The spectral gap from a supersymmetric partner

(a) On the line let W = 3x³/2 + x²/2 and H₋ = −d²/dx² + W² − W′. Its gap Δ is the slowest relaxation rate of the diffusion dX = −2W(X)dt + √2·dB. Bound Δ.
(b) As in (a), with W = 3x³/2 + x².
(c) As in (a), with W = 3x³/2 + 2x².

Bounds are rounded outwards (lower ones down, upper ones up). Percentages come from the rounded numbers as printed.

(a) With Q = d/dx + W, H₋ = Q†Q annihilates the normalizable exp(−∫W). QQ† has the same spectrum without that zero, so Δ is the lowest level of H = QQ† = −d²/dx² + V, with V = W² + W′. Here V = 9x⁶/4 + 3x⁵/2 + x⁴/4 + 9x²/2 + x.

The Bakry–Émery bound Δ ≥ inf 2W′ says nothing, as 2W′ = 9x² + 2x gets down to about −0.11.

For real w(x), integrating ‖ψ′ + wψ‖² by parts gives H = A†A + U, with A = d/dx + w and U = V + w′ − w². As A†A ≥ 0, Δ ≥ inf U, and a number lies under U if the difference can be written with no negative term.

With w = ax, U = 9x⁶/4 + 3x⁵/2 + x⁴/4 + (9/2 − a²)x² + x + a, and inf U is largest near a = 1.90. For w = 2x,
  w′ = 2 and w² = 4x²
  U = 9x⁶/4 + 3x⁵/2 + x⁴/4 + x²/2 + x + 2
  U − 3/2 = 9x⁶/4 + 3x⁵/2 + x⁴/4 + x²/2 + x + 1/2 = (9/4)x⁴(x + 1/3)² + (1/2)(x + 1)² ≥ 0
so Δ ≥ 3/2 = 1.5.

With w = bx + a, U = 9x⁶/4 + 3x⁵/2 + x⁴/4 + (9/2 − b²)x² + (1 − 2ab)x + b − a², and inf U is largest near a = 0.243 and b = 2.19. For w = 13x/6 + 1/4,
  w′ = 13/6 and w² = 169x²/36 + 13x/12 + 1/16
  U = 9x⁶/4 + 3x⁵/2 + x⁴/4 − 7x²/36 − x/12 + 101/48
  U − 51/25 = (x − 1/3)²[(x + 1/2)²[(9/4)(x + 1/6)² + 1/8] + (1/2)(x + 5/8)²] + (1/128)(x − 19/9)² + 79/32400 ≥ 0
so Δ ≥ 51/25 = 2.04.

With w = kx³ + bx + a, U = (9/4 − k²)x⁶ + 3x⁵/2 + (1/4 − 2bk)x⁴ − 2akx³ + (−b² + 3k + 9/2)x² + (1 − 2ab)x + b − a², and inf U is largest near a = 0.247, b = 2.25 and k = 0.334. For w = 3x³/10 + 9x/4 + 1/4,
  w′ = 9x²/10 + 9/4 and w² = 9x⁶/100 + 27x⁴/20 + 3x³/20 + 81x²/16 + 9x/8 + 1/16
  U = 54x⁶/25 + 3x⁵/2 − 11x⁴/10 − 3x³/20 + 27x²/80 − x/8 + 35/16
  U − 13/6 = (x + 5/6)²[(x − 1/4)²[(54/25)(x − 17/72)² + 2581/19200] + (1/6400)(x − 19/12)²] + (1/64)(x − 11/18)² + 19/5184 ≥ 0
so Δ ≥ 13/6 > 2.166.

No orthogonality is needed for an upper bound on the partner. Take ψ = φ = e^(−4(x + 1/12)²/3), so that ψ′/φ = −8x/3 − 2/9. Averaging over the normalized φ², x is Gaussian with mean −1/12 and variance 3/16, so ⟨x⟩ = −1/12, ⟨x²⟩ = 7/36, ⟨x⁴⟩ = 1175/10368, ⟨x⁵⟩ = −5603/124416 and ⟨x⁶⟩ = 41057/373248. Then
  kinetic = ⟨64x²/9 + 32x/27 + 4/81⟩ = 112/81 − 8/81 + 4/81 = 4/3
  potential = ⟨9x⁶/4 + 3x⁵/2 + x⁴/4 + 9x²/2 + x⟩ = 41057/165888 − 5603/82944 + 1175/41472 + 7/8 − 1/12 = 18431/18432
and Δ ≤ 4/3 + 18431/18432 = 43007/18432 < 2.334.

So 2.166 ≤ Δ ≤ 2.334, a gap of 7.3% of Δ itself. Numerically (uncertified) Δ ≈ 2.2993. On the same scale the lower bounds 1.500, 2.040 and 2.166 miss it by 35%, 11% and 5.8%, and the upper by 1.5%.

(b) Here V = 9x⁶/4 + 3x⁵ + x⁴ + 9x²/2 + 2x.

The Bakry–Émery bound Δ ≥ inf 2W′ says nothing, as 2W′ = 9x² + 4x gets down to about −0.44.

With w = ax, U = 9x⁶/4 + 3x⁵ + x⁴ + (9/2 − a²)x² + 2x + a, and inf U is largest near a = 1.63. For w = 3x/2,
  w′ = 3/2 and w² = 9x²/4
  U = 9x⁶/4 + 3x⁵ + x⁴ + 9x²/4 + 2x + 3/2
  U − 1 = 9x⁶/4 + 3x⁵ + x⁴ + 9x²/4 + 2x + 1/2 = (9/4)x⁴(x + 2/3)² + 2(x + 1/2)² + x²/4 ≥ 0
so Δ ≥ 1.

With w = bx + a, U = 9x⁶/4 + 3x⁵ + x⁴ + (9/2 − b²)x² + (2 − 2ab)x + b − a², and inf U is largest near a = 0.479 and b = 2.15. For w = 21x/10 + 7/15,
  w′ = 21/10 and w² = 441x²/100 + 49x/25 + 49/225
  U = 9x⁶/4 + 3x⁵ + x⁴ + 9x²/100 + x/25 + 847/450
  U − 15/8 = (9/4)x⁴(x + 2/3)² + (9/100)(x + 2/9)² + 1/360 ≥ 0
so Δ ≥ 15/8 = 1.875.

Take ψ = φ = e^(−4(x + 1/4)²/3), so that ψ′/φ = −8x/3 − 2/3. Averaging over the normalized φ², x is Gaussian with mean −1/4 and variance 3/16, so ⟨x⟩ = −1/4, ⟨x²⟩ = 1/4, ⟨x⁴⟩ = 23/128, ⟨x⁵⟩ = −83/512 and ⟨x⁶⟩ = 107/512. Then
  kinetic = ⟨64x²/9 + 32x/9 + 4/9⟩ = 16/9 − 8/9 + 4/9 = 4/3
  potential = ⟨9x⁶/4 + 3x⁵ + x⁴ + 9x²/2 + 2x⟩ = 963/2048 − 249/512 + 23/128 + 9/8 − 1/2 = 1615/2048
and Δ ≤ 4/3 + 1615/2048 = 13037/6144 < 2.122.

So 1.875 ≤ Δ ≤ 2.122, a gap of 12% of Δ itself. Numerically (uncertified) Δ ≈ 2.0923. On the same scale the lower bounds 1.000 and 1.875 miss it by 52% and 10%, and the upper by 1.4%.

(c) Here V = 9x⁶/4 + 6x⁵ + 4x⁴ + 9x²/2 + 4x.

The Bakry–Émery bound Δ ≥ inf 2W′ says nothing, as 2W′ = 9x² + 8x gets down to about −1.8.

With w = bx + a, U = 9x⁶/4 + 6x⁵ + 4x⁴ + (9/2 − b²)x² + (4 − 2ab)x + b − a², and inf U is largest near a = 0.930 and b = 2.11. For w = 21x/10 + 14/15,
  w′ = 21/10 and w² = 441x²/100 + 98x/25 + 196/225
  U = 9x⁶/4 + 6x⁵ + 4x⁴ + 9x²/100 + 2x/25 + 553/450
  U − 6/5 = (9/4)x⁴(x + 4/3)² + (9/100)(x + 4/9)² + 1/90 ≥ 0
so Δ ≥ 6/5 = 1.2.

Take ψ = φ = e^(−5(x + 2/5)²/4), so that ψ′/φ = −5x/2 − 1. Averaging over the normalized φ², x is Gaussian with mean −2/5 and variance 1/5, so ⟨x⟩ = −2/5, ⟨x²⟩ = 9/25, ⟨x⁴⟩ = 211/625, ⟨x⁵⟩ = −1182/3125 and ⟨x⁶⟩ = 7639/15625. Then
  kinetic = ⟨25x²/4 + 5x + 1⟩ = 9/4 − 2 + 1 = 5/4
  potential = ⟨9x⁶/4 + 6x⁵ + 4x⁴ + 9x²/2 + 4x⟩ = 68751/62500 − 7092/3125 + 844/625 + 81/50 − 8/5 = 12561/62500
and Δ ≤ 5/4 + 12561/62500 = 45343/31250 < 1.451.

So 1.200 ≤ Δ ≤ 1.451, a gap of 18% of Δ itself. Numerically (uncertified) Δ ≈ 1.4170. On the same scale the lower bound misses it by 15%, and the upper by 2.4%.